The saturation field of the periodic Anderson model on the triangular lattice

Spin-½ electrons move on an infinite two-dimensional lattice. Each site i also has a second orbital, labelled i′. The bond vectors, in the lattice basis, are (1,0), (0,1), (1,1). Each site has six bonds.

  H = −Σ_bonds t T_ij + Σ_sites [U₂ d_i′ + ε′ n_i′ − v T_ii′],

with T_ij = Σ_σ (c†_iσ c_jσ + h.c.), n_i = n_i↑ + n_i↓ and d_i = n_i↑ n_i↓. Here t = 1, U₂ = 4, ε′ = −2 and v = 1.5. There are n = 2 electrons per site. A field adds −ω times the total Sᶻ. What is the least ω = ω_c at which the state with all spins up is a ground state?

Bounds are rounded outwards (lower ones down, upper ones up), and Lanczos's values of Δ up. Percentages come from the printed bounds.

A lower bound on ω_c. The polarized state cannot hop, and is an eigenstate of H with energy −2 per site. If one flipped spin changes H by Δ, a dilute gas of them wins for ω < −Δ. Apply S⁻_i, summed over the cells R with phase exp(ik·R) at k = (0, π). Lanczos's recursion from this state has the diagonal elements 0, 18/41, ≈0.47216, ≈0.93477, ≈0.61565 and squared couplings 20.5, 86149/3362, ≈22.068, ≈24.743. Numbers marked ≈ are rounded from exact fractions, which the later steps use. Two vectors give Δ = 9/41 − √(81/1681 + 20.5) ≤ −4.3134, and further ones −6.4455, −7.3377 and −7.8348.
A larger basis has every configuration, up to translation, that H reaches in a few steps from a flip within one site. With 130 of them, the lowest Δ is about −4.207 at k = (0, 0), −6.091 at (0, π/2), −7.954 at (0, π), −4.932 at (π/3, −π/3), −7.086 at (2π/3, −2π/3), −8.755 at (2π/3, 2π/3) and −8.259 at (π, π/2). At k = (2π/3, 2π/3) the proved bounds are:
steps | configurations | ω_c is at least
1 | 22 | 6.3383
2 | 64 | 8.0723
3 | 130 | 8.7548
4 | 220 | 9.0837
6 | 472 | 9.3764
8 | 820 | 9.4986
The flip can also fall apart. A hole at k = (2π/3, 2π/3) changes H by at most −3.4154, and a distant down electron at k = (0, 0) by at most −6.2720, so ω_c ≥ 9.6874, which is better.

An upper bound. Spread the terms of one cell of H − ωSᶻ − μ Σ (n_i + n_i′) over equivalent places in a cluster operator h. The whole is then a positive sum of symmetric copies of h, so if all spins up is lowest in each, it is an exact ground state. The table has the least ω for which this was proved, with each type of term's total shared equally and with the shares optimized. Sites are named by position, so 10 is the site at (1,0).
row | sites | bonds | equal weights | optimized | excess over 9.6874 | seconds
(a) | 00 01 | 1 | 12.547 | 12.547 | 30% | <0.1
(b) | 00 01 11 | 3 | 9.692 | 9.692 | 0.047% | 0.4
(c) | 00 01 10 11 | 5 | 10.534 | 9.691 | 0.037% | 6

Row (a), with sites numbered from 1 as listed, has bonds 12. At ω = 12.55 and μ = 0, take
  h = −1.5(T_11′ + T_22′)/2 − 3 T_12 + 4(d_1′ + d_2′)/2 − 2(n_1′ + n_2′)/2 − 12.55(Sᶻ_1 + Sᶻ_2)/2 − 12.55(Sᶻ_1′ + Sᶻ_2′)/2.
All spins up has −14.55. With Sᶻ lower by ½, 1, 3/2, … the lowest levels exceed that by about 0.002, 0.002, 3.84, 6.22, 10.11, 12.55, 18.83, 25.10. So ω_c ≤ 12.55. The table's 12.547 has a separate certificate, not shown, with less rounded coefficients.

Row (b) has bonds 12 13 23. At ω = 9.7 and μ = −1.426, take
  h = −1.5(T_11′ + T_22′ + T_33′)/3 − 3(T_12 + T_13 + T_23)/3 + 4(d_1′ + d_2′ + d_3′)/3 − 0.574(n_1′ + n_2′ + n_3′)/3 + 1.426(n_1 + n_2 + n_3)/3 − 9.7(Sᶻ_1 + Sᶻ_2 + Sᶻ_3)/3 − 9.7(Sᶻ_1′ + Sᶻ_2′ + Sᶻ_3′)/3.
All spins up has −8.848. The levels exceed that by about 0.001, 0.003, 0.004, 1.62, 3.18, 4.86, 6.42, 8.09, 9.70, 12.94, 16.17, 19.40. So ω_c ≤ 9.7. The table's 9.692 has a separate certificate.

Result: 9.6874 ≤ ω_c ≤ 9.691. So no larger complex can lie more than 0.0036 per flip below the best of the trial states. The upper bound comes from row (c), by a separate certificate that is not shown.